The magnetization curve of a spin-½ Heisenberg strip with four sites, one square and two pentagons per cell

Each cell n ∈ ℤ has spins aₙ, bₙ, cₙ and dₙ of length ½ (ħ = 1), and

H = H₀ − h Sᶻ_total, with H₀ = Σₙ [−aₙ·bₙ + aₙ·cₙ + aₙ·dₙ + cₙ·aₙ₊₁ + dₙ·aₙ₊₁ + bₙ·bₙ₊₁].

Bound M, the ground state's Sᶻ per cell, for h ≥ 0.

Bounds on energies, M and h are rounded outwards (lower ones down, upper ones up). Widths come from the printed bounds.

Let e(h) be the ground-state energy per cell. At h = 1.75, the translates of

K = −0.5 a₁·b₁ − 0.5 a₂·b₂ + a₁·c₁ + a₁·d₁ + c₁·a₂ + d₁·a₂ + b₁·b₂ − 0.875 aᶻ₁ − 0.875 aᶻ₂ − 0.875 bᶻ₁ − 0.875 bᶻ₂ − 1.75 cᶻ₁ − 1.75 dᶻ₁

add up to H. The lowest sectors of K begin at −3.162 for total Sᶻ = 0 (20 states), −3.1873 for 1 (15), −3.133 for 2 (6) and −2.5 for 3 (1). So e(1.75) ≥ −3.188.

Below, L ≤ e comes in the same way from clusters of up to ten spins, with the best added operator that cancels between translates. These are separate certificates, which are not printed, and L(1.75) = −3.101 improves on the bound from K. A matrix-product state with ⟨H₀⟩ ≤ ε and magnetization m (both rounded safely) gives e ≤ U = ε − hm, rounded up. Reversing all spins shows that M ≥ 0 for h > 0. A ground state at h is a trial state at h′, so (h′ − h)M ≤ U(h) − L(h′), and the best h′ on each side gives the last column. A cluster certificate proves M = 2 for h > 2.733.

h | ε | m | U | L | proved M
0 | −1.9361 | 0.2585 | −1.9361 | −2.023 | within ±0.63
0.25 | −1.9325 | 0.5 | −2.0575 | −2.132 | 0.13 to 0.67
0.5 | −1.9201 | 0.5335 | −2.1868 | −2.261 | 0.32 to 0.72
0.75 | −1.8982 | 0.5684 | −2.3245 | −2.403 | 0.40 to 0.78
1 | −1.8639 | 0.6075 | −2.4714 | −2.559 | 0.45 to 0.84
1.25 | −1.8132 | 0.6524 | −2.6287 | −2.728 | 0.49 to 0.95
1.5 | −1.7376 | 0.7072 | −2.7984 | −2.903 | 0.53 to 1.10
1.75 | −1.2279 | 1.0191 | −3.0113 | −3.101 | 0.60 to 1.35
2 | −0.5877 | 1.3614 | −3.3105 | −3.348 | 0.83 to 1.53
2.25 | −0.3239 | 1.4853 | −3.6658 | −3.691 | 1.27 to 1.67
2.5 | 0.0488 | 1.6418 | −4.0557 | −4.084 | 1.45 to 1.78
2.75 | 1 | 2 | −4.5 | −4.5 | 2

The trial magnetization rises at every step of this grid until it saturates.

At h = 1.25, the rows 0.25 and 1.75 give (−2.132 + 2.6287)/1 ≤ M ≤ (−2.6287 + 3.101)/0.5. That interval depends on the cluster (a run of sites in the order a₁, b₁, c₁, d₁, a₂, …) as follows.

best of up to three clusters of each length, by the sum of both L | L(0.25) | L(1.75) | M(1.25) | width, as a part of saturation | time
a₁…b₂ | −2.782 | −3.188 | 0 to 1.12 | 56% | 0.1 s
a₁…c₂ | −2.618 | −3.168 | 0.01 to 1.08 | 54% | 0.2 s
a₁…d₂ | −2.4 | −3.153 | 0.22 to 1.05 | 42% | 0.5 s
b₁…b₃ | −2.161 | −3.108 | 0.46 to 0.96 | 25% | 2 s
first table (up to 10 spins) | −2.132 | −3.101 | 0.49 to 0.95 | 23% | 8 s

The rounded table can't prove an exactly flat plateau, but it limits how wide one can be. A state of magnetization M has ⟨H₀⟩ ≥ L + hM for every row of the first table. To be a ground state it must lie at or below every trial energy, which is possible only between the fields listed here for chosen values of M.

M | ⟨H₀⟩ ≥ | lowest h | highest h
0 | −2.023 | 0 | (−1.9325 + 2.023)/0.5 ≤ 0.19
1 | −1.348 | (−1.348 + 1.8132)/(1 − 0.6524) ≥ 1.33 | (−0.5877 + 1.348)/(1.3614 − 1) ≤ 2.11